Choosing moments to bound the energy of an acyclic C₇H₉ anion in the Hubbard model

The neutral parent is C₇H₉, with the SMILES [CH2]C(=C)C=CC=C. Its seven carbons, numbered in that order, have one π orbital each, and the six bonds are 1–2–3, 4–5–6–7 and 2–4. The Hamiltonian is H = −t Σ hᵢⱼ + U Σ nᵢ↑nᵢ↓, where hᵢⱼ = Σσ (c†ᵢσ cⱼσ + h.c.) hops along a bond. Here t = 1 and U = 3, so energies are in units of t.

E₀ is the lowest energy of this finite lattice model with eight π electrons. Which of 10 families of constraints raise a lower bound on it most?

Bounds are rounded outwards (lower ones down, upper ones up). Unless stated otherwise, gaps and percentages come from the printed numbers.

The Hückel levels are ±1.932, ±1.414, ±0.518 and 0, so eight free electrons close a shell below a gap of 0.518, at a total of −7.73. With the interaction, the best determinant found, with Sᶻ = 1, gives E₀ ≤ −1.2871, and a Lanczos vector of spin 0 over 1225 determinants gives E₀ ≤ −1.8877. Their difference, 0.6006, serves as the correlation energy.

A ground state makes the matrix ⟨A†B⟩ positive semidefinite for A, B in any list of operators, and has ⟨A†(Σnᵢ − 8)⟩ = 0, so the least ⟨H⟩ under these conditions is a lower bound. The first list has 1, cᵢσ, nᵢ, nᵢ↑nᵢ↓, cᵢ↑cᵢ↓, the spins Sᵢ and their adjoints. Averaging over spin rotations and the symmetry (1↔3) leaves 123 unknown moments, and the bound is −4.7275. No state has the optimal moments found. They make atom 2 empty, single and double with probabilities p₀ = 0.000, p₁ = 1.000 and p₂ = 0.000, for which Cauchy–Schwarz limits √(⟨h₁₂⟩² + ⟨h₂₃⟩² + ⟨h₂₄⟩²) to √(8p₁)(√p₀ + √p₂) = 0.00, yet they have √(1.288² + 1.288² + 0.817²) = 2.00.

At atom 2 the equations of motion are
  [c₂↑, H] = −c₁↑ − c₃↑ − c₄↑ + 3n₂↓c₂↑,
  [n₂↓c₂↑, H] = 3n₂↓c₂↑ − (n₂↓c₁↑ − S⁻₂c₁↓ + c†₁↓c₂↑c₂↓) − (n₂↓c₃↑ − S⁻₂c₃↓ + c†₃↓c₂↑c₂↓) − (n₂↓c₄↑ − S⁻₂c₄↓ + c†₄↓c₂↑c₂↓).
They suggest some of these 10 candidates, each taken together with adjoints, spin-rotated images and i ↔ j:
- Hubbard operators: nᵢ↓cᵢ↑ on the 7 atoms
- bond hops: c†ᵢσ cⱼσ′ on the 6 bonds
- spin-dressed electrons: Sᶻᵢcⱼ↑ + S⁻ᵢcⱼ↓ on the 6 bonds
- charge-dressed electrons: nᵢcⱼ↑ on the 6 bonds
- pair-dressed holes: c†ⱼ↓cᵢ↑cᵢ↓ on the 6 bonds
- exchange operators: Sᵢ·Sⱼ on the 6 bonds
- assisted hops: Σσ (nᵢ,−σ − ½)c†ᵢσ cⱼσ on the 6 bonds
- distant spin dressings: Sᶻᵢcₖ↑ + S⁻ᵢcₖ↓ on the 6 pairs i, k two bonds apart
- distant hops: c†ᵢσ cₖσ′ on the 6 pairs i, k two bonds apart
- three-site operators: the spin-½ parts of c†cc, one factor per atom, on the 6 connected triples

Each round tries every candidate left. The table gives the share of the remaining gap that it closes, and the best is kept. A row ends when its family is kept. We stop after six rounds. Figures for sets whose bounds aren't printed use unrounded values.

candidate | round 1 | round 2 | round 3 | round 4 | round 5 | round 6
Hubbard operators | 76%
bond hops | 74% | 19% | 7% | 3% | 4% | 0.3%
spin-dressed electrons | 0% | 57%
charge-dressed electrons | 42% | 22% | 14% | 18% | 36%
pair-dressed holes | 55% | 11% | 12% | 13% | 23% | 49%
exchange operators | 0% | 0% | 0.1% | 0.2% | <0.1% | 0%
assisted hops | 46% | 11% | 4% | 2% | 5% | 0.1%
distant spin dressings | 0% | 37% | 31%
distant hops | 0% | 0% | 5% | 1% | 1% | 0%
three-site operators | 0.1% | 10% | 31% | 31%

round | added | moments | largest block | seconds for the kept set | E₀ ≥ | gap/correlation energy
1 | Hubbard operators | 170 | 12 | 0.1 | −2.5752 | 114%
2 | spin-dressed electrons | 293 | 22 | 0.3 | −2.1800 | 49%
3 | distant spin dressings | 456 | 31 | 0.6 | −2.0887 | 33%
4 | three-site operators | 1188 | 58 | 4.9 | −2.0270 | 23%
5 | charge-dressed electrons | 1443 | 68 | 5.4 | −1.9768 | 15%
6 | pair-dressed holes | 1740 | 78 | 8.4 | −1.9332 | 7.6%

The spin-dressed electrons work together with the Hubbard operators: they raise the bound by under 0.001 in round 1, but by 0.3952 in round 2. Once the Hubbard operators are in, the gain from bond hops falls from 2.093 to 0.130. Leaving one family out of the final set multiplies its gap by 2.9 (Hubbard operators), 3.6 (spin-dressed electrons), 1.86 (distant spin dressings), 2.3 (three-site operators), 2.3 (charge-dressed electrons) and 1.96 (pair-dressed holes).

Here are some uncertified moments of the optima found, beside the symmetry-averaged trial state's. Spin correlations are left out where the energy needn't fix them yet.

moment | round 1 | round 2 | round 6 | trial state
⟨n₁⟩ | 1.091 | 1.149 | 1.196 | 1.310
⟨n₂⟩ | 1.164 | 1.166 | 1.163 | 1.203
⟨n₄⟩ | 1.160 | 1.148 | 1.126 | 1.040
⟨n₅⟩ | 1.179 | 1.157 | 1.135 | 1.078
⟨n₆⟩ | 1.179 | 1.117 | 1.087 | 1.024
⟨n₁↑n₁↓⟩ | 0.118 | 0.183 | 0.227 | 0.330
⟨n₂↑n₂↓⟩ | 0.268 | 0.267 | 0.272 | 0.305
⟨n₄↑n₄↓⟩ | 0.209 | 0.219 | 0.219 | 0.163
⟨n₅↑n₅↓⟩ | 0.237 | 0.237 | 0.228 | 0.187
⟨n₆↑n₆↓⟩ | 0.249 | 0.212 | 0.196 | 0.147
⟨h₁₂⟩ | 1.133 | 1.081 | 1.035 | 1.079
⟨h₂₄⟩ | 0.858 | 0.894 | 0.917 | 0.832
⟨h₄₅⟩ | 1.213 | 1.165 | 1.235 | 1.373
⟨h₅₆⟩ | 1.000 | 1.085 | 0.981 | 0.828
⟨h₆₇⟩ | 1.355 | 1.286 | 1.335 | 1.455
⟨S₁·S₂⟩ | – | −0.237 | −0.187 | −0.162
⟨S₂·S₄⟩ | – | −0.156 | −0.130 | −0.107
⟨S₄·S₅⟩ | – | −0.254 | −0.289 | −0.389
⟨S₅·S₆⟩ | – | −0.240 | −0.183 | −0.144

The mean occupations per one-electron orbital, each rounded on its own, are:

level | round 1 | round 2 | round 6 | trial state
−1.932 | 1.995 | 1.943 | 1.922 | 1.920
−1.414 | 1.970 | 1.914 | 1.897 | 1.897
−0.518 | 1.781 | 1.824 | 1.835 | 1.772
0.000 | 1.187 | 1.319 | 1.404 | 1.770
0.518 | 0.772 | 0.729 | 0.657 | 0.342
1.414 | 0.195 | 0.170 | 0.165 | 0.179
1.932 | 0.100 | 0.101 | 0.120 | 0.119

With the multipliers checked in interval arithmetic, the families kept give −1.9332 ≤ E₀ ≤ −1.8877. For other values of U, here is the bracket with the first list and Hubbard operators, and the share of it that one more family closes.

U | 1 | 2 | 4 | 8 | 16
E₀ ≤ | −5.506 | −3.575 | −0.390 | 4.634 | 13.316
E₀ ≥ | −5.637 | −4.012 | −1.253 | 3.452 | 11.948
bond hops | 26% | 25% | 17% | 12% | 6%
spin-dressed electrons | 71% | 64% | 56% | 59% | 62%
charge-dressed electrons | 38% | 24% | 23% | 35% | 49%
pair-dressed holes | 22% | 13% | 10% | 8% | 4%
exchange operators | 0% | 0% | 0% | 0% | 0%
assisted hops | 1% | 8% | 16% | 39% | 66%
distant spin dressings | 54% | 44% | 34% | 32% | 28%
distant hops | 0% | 1% | 0% | 0% | 0%
three-site operators | 19% | 13% | 8% | 6% | 4%